Grand potential of free fermions on the edge-decorated diamond lattice with two types of bond at T = 1/2

The infinite edge-decorated diamond lattice has sites A to F in each cell (r₁,r₂,r₃). With a bare letter meaning cell 0, the bonds of type 1 are the translates of A–B, A–F(0,0,−1), B–C, B–D, C–F(0,−1,0) and D–F; those of type 2 are the translates of B–E(−1,0,0) and E–F. Spinless fermions hop with the one-particle matrix h, whose elements are −2 on type 1 and −1 on type 2, at zero chemical potential. With Boltzmann's constant 1, bound W = −T ln 2 − Ω, where Ω is the grand potential per site.

Bounds are rounded outwards (lower ones down, upper ones up), and the gaps between them come from the printed numbers. The factor by which the site weights grow is rounded up to a multiple of 1/2.

Over h's eigenvalues ε, Ω = ⟨ε⟩/2 − T⟨ln 2cosh(ε/2T)⟩. So W is the mean of g(x) = (1/2) ln cosh(√x) over the spectrum of x = h². As a sum of T ln(1 + x/ν²) over Matsubara frequencies ν, g has derivatives of alternating sign. The absolute entries of h map the site weights (3, 4, 3, 3, 2, 4) to (16, 20, 16, 16, 8, 20), at most 11/2 times as much, so x ≤ 121/4.

Summing the squares in a row of hᵏ gives the diagonal of h²ᵏ.
At A, C and D, h²: 2×2² = 8; h⁴: 8² + 4×4² + 2×2² = 136; h⁶: 2×34² + 4×8² + 2×2² = 2576; h⁸: 136² + 4×84² + 2×36² + 8×16² + 4×8² + 6×4² = 51712.
At B and F, h²: 3×2² + 1² = 13; h⁴: 13² + 3×4² + 1² = 218; h⁶: 3×34² + 14² + 6×8² + 3×4² + 3×2² = 4108; h⁸: 218² + 3×104² + 26² + 6×16² + 6×4² = 82280.
At E, h²: 2×1² = 2; h⁴: 7×2² = 28; h⁶: 2×14² + 6×4² = 488; h⁸: 6×36² + 28² + 12×8² + 6×4² = 9424.

For k = 0, 1, …, the moments mₖ = ⟨xᵏ⟩ begin 1, 26/3, 436/3, 8216/3, 164560/3, 3419936/3, 72917440/3, 1585550720/3. The means of (121/4 − x)xᵏ begin 259/12, 701/6, 4973/3, 83974/3, 1558004/3, 30535624/3.

A Gauss, Radau or Lobatto rule replaces the spectrum by a few weighted nodes with the same moments up to order K, fixing none, one or both ends of x's range as nodes. The others are the roots of a polynomial that is orthogonal under the weight which vanishes at those ends. The rule integrates a Hermite interpolant of g, whose remainder has one sign, so rules with a node at 0 give lower bounds and the others upper bounds.
K = 1: Lobatto gives (259/363) g(0) + (104/363) g(121/4), so W ≥ 0.688.
   Gauss gives g(26/3), so W ≤ 1.127.
K = 2: Radau gives (158/327) g(0) + (169/327) g(218/13), so W ≥ 0.879.
   Radau gives 0.8690 g(1402/259) + 0.1310 g(121/4) ≈ 0.714 + 0.315, so W ≤ 1.029.
K = 3: Lobatto gives 0.4413 g(0) + 0.51268 g(9946/701) + 0.046037 g(121/4) ≈ 0 + 0.7880 + 0.1106, so W ≥ 0.898.
   Gauss, from the roots of 79x² − 1664x + 2940, gives 0.6086 g(1.947) + 0.3914 g(19.12) ≈ 0.232 + 0.720, so W ≤ 0.952.
K = 4: Radau, from the roots of 245x² − 7254x + 44224, gives 0.3836 g(0) + 0.34514 g(8.5868) + 0.2713 g(21.02) ≈ 0 + 0.3866 + 0.5279, so W ≥ 0.914.
   Radau, from the roots of 398303x² − 7388560x + 9404316, gives 0.55643 g(1.3747) + 0.421916 g(17.175) + 0.0216584 g(121/4) ≈ 0.159 + 0.728 + 0.052, so W ≤ 0.939.
K = 5: Lobatto, from the roots of 261231x² − 7137650x + 38684512, gives 0.3709 g(0) + 0.31467 g(7.4525) + 0.307268 g(19.8707) + 0.007141 g(121/4) ≈ 0 + 0.32112 + 0.57838 + 0.01716, so W ≥ 0.9166.
   Gauss, from the roots of 6361x³ − 213564x² + 1679552x − 938808, gives 0.46186 g(0.60461) + 0.315072 g(11.2274) + 0.22307 g(21.742) ≈ 0.0637 + 0.4189 + 0.4428, so W ≤ 0.9254.

Gaps are relative to the last row's midpoint, W ≈ 0.919, and some odd K are skipped.
K | W ≥ | W ≤ | gap/W
6 | 0.9182 | 0.9225 | 0.47%
7 | 0.9185 | 0.9201 | 0.17%
8 | 0.91896 | 0.91971 | 0.082%
10 | 0.91908 | 0.91924 | 0.017%
12 | 0.919108 | 0.919140 | 0.0035%
14 | 0.9191143 | 0.9191215 | 0.00078%
These rules and 14 exact moments took 0.5 s. The high-temperature series begins 13/6 − 109/18 + 4108/135 − 34969/189 ≈ −158.5, with growing terms. At K = 8, knowing only x ≤ 121/2 gives W ≤ 0.91989, and having no ceiling W ≤ 0.92006, which multiply the gap by 1.2 and 1.5.

The derivatives of ½√x tanh(√x/2T) and of √x alternate too. At K = 14, the first gives the energy −1.138327 ≤ ⟨H − μN⟩ ≤ −1.138264 per site, hence for the entropy s = (⟨H − μN⟩ − Ω)/T, 0.25472 ≤ s ≤ 0.25487. The second gives −1.164 ≤ Ω ≤ −1.146 at T = 0.